A sum of squares for a compass model in a field on an open chain of three sites

Each site has a spin ½ with Pauli matrices X, Y, Z, and a string is a product of these. Enclose the lowest eigenvalue E₀ of
  (a) H = 2X₁X₂ + 2Z₂Z₃ − 2X₁ − X₂ − 2X₃
  (b) H = X₁X₂ + 3Z₂Z₃ − X₁ − X₂ − X₃ − 2Z₁ − 2Z₂ − 2Z₃

Bounds are rounded outwards (lower ones down, upper ones up). Unless stated otherwise, percentages come from the rounded numbers as printed.

(a) Giving each term its own lowest eigenvalue, E₀ ≥ −9. The aim is to write the energy as a constant plus squares A†A, whose means cannot be negative. In A†A, two strings with real coefficients leave a cross term only if they commute, and a relative factor i reverses that. Take
  A₁ = 4 + 2X₁X₂ − 2X₁ − iX₁Y₂Z₃
    A₁†A₁ = 25 + 16X₁X₂ − 16X₁ − 8X₂ + 4Z₂Z₃
  A₂ = 3 + 5Z₂Z₃ − 4iZ₂Y₃
    A₂†A₂ = 50 + 30Z₂Z₃ − 40X₃
Let W = 5A₁†A₁ + 2A₂†A₂, and compare it with the energy term by term:
operator | coefficient in W | in 40H
X₁X₂ | 5·16 = 80 | 80
Z₂Z₃ | 5·4 + 2·30 = 80 | 80
X₁ | 5·(−16) = −80 | −80
X₂ | 5·(−8) = −40 | −40
X₃ | 2·(−40) = −80 | −80
1 | 5·25 + 2·50 = 225 | 0
So 40H = W − 225. As ⟨W⟩ ≥ 0, E₀ ≥ −45/8 = −5.625.

For an upper bound, take these blocks side by side (unnormalized, with Z = 1 on ↑):
  |↑⟩ + |↓⟩ on site 1, with ⟨X₁⟩ = 1
  |↑↑⟩ + 2|↑↓⟩ − 2|↓↑⟩ − |↓↓⟩ on sites 2 and 3, with ⟨X₂⟩ = −4/5, ⟨X₃⟩ = 4/5, ⟨Z₂Z₃⟩ = −3/5
A term's mean is the product of its parts' means in the blocks. This gives ⟨H⟩ = 2·(−4/5) + 2·(−3/5) − 2 + 4/5 − 2·(4/5) = −28/5 = −5.6.

Hence −5.625 ≤ E₀ ≤ −5.6, a gap of 0.45% of the trial energy's depth below the spectrum's mean (at 0). Numerically (uncertified) E₀ ≈ −5.6056, so the lower bound has 78% of the slack. Of the unrounded lower bound's slack in the ground state, in shares rounded to add up, the squares in turn hold 80%, 20%.

(b) Term by term, E₀ ≥ −13. Take
  A₁ = 2 − 5X₁ − 2X₂ − 4iY₁
    A₁†A₁ = 49 − 20X₁ − 8X₂ + 20X₁X₂ − 40Z₁
  A₂ = 7 + 9Z₂Z₃ − 5Z₂ − 3Z₃ − iY₃ − 2iY₂Z₃ − 2iZ₂Y₃
    A₂†A₂ = 173 + 156Z₂Z₃ − 120Z₂ − 132Z₃ − 6Z₂X₃ − 36X₂ − 30X₃ + 20X₂Z₃ + 8X₂X₃
  A₃ = 2X₂ − 2X₃ − 2Z₂ − 5Z₃ + 3iY₃
    A₃†A₃ = 46 − 8X₂X₃ − 20X₂Z₃ + 8Z₂X₃ + 12Z₃ + 20Z₂Z₃ − 30X₃
Let W = 3A₁†A₁ + A₂†A₂ + A₃†A₃:
operator | in W | in 60H
X₁X₂ | 3·20 = 60 | 60
Z₂Z₃ | 156 + 20 = 176 | 180
X₁ | 3·(−20) = −60 | −60
X₂ | 3·(−8) − 36 = −60 | −60
X₃ | −30 − 30 = −60 | −60
Z₁ | 3·(−40) = −120 | −120
Z₂ | −120 | −120
Z₃ | −132 + 12 = −120 | −120
Z₂X₃ | −6 + 8 = 2 | 0
X₂Z₃ | 20 − 20 = 0 | 0
X₂X₃ | 8 − 8 = 0 | 0
1 | 3·49 + 173 + 46 = 366 | 0
So 60H = W − 366 + 4Z₂Z₃ − 2Z₂X₃. As ⟨W⟩ ≥ 0 and no string's mean exceeds 1 in size, E₀ ≥ (−366 − 4 − 2)/60 = −31/5 = −6.2.

For an upper bound, take the state:
  4|↑↑↑⟩ + 6|↑↑↓⟩ + 5|↑↓↑⟩ + |↑↓↓⟩ + |↓↑↓⟩ on sites 1, 2 and 3, with ⟨X₁⟩ = 12/79, ⟨Z₁⟩ = 77/79, ⟨X₂⟩ = 52/79, ⟨Z₂⟩ = 27/79, ⟨X₃⟩ = 58/79, ⟨Z₃⟩ = 3/79, ⟨X₁X₂⟩ = 2/79, ⟨Z₂Z₃⟩ = −45/79
This gives ⟨H⟩ = 2/79 + 3·(−45/79) − 12/79 − 52/79 − 58/79 − 2·(77/79) − 2·(27/79) − 2·(3/79) = −469/79 ≤ −5.9367.

Hence −6.2 ≤ E₀ ≤ −5.9367, a gap of 4.4% of the trial energy's depth below the spectrum's mean (at 0). Numerically E₀ ≈ −5.9579, so the lower bound has 92% of the slack. The squares hold 36%, 29%, 17%, and the leftover terms 18%.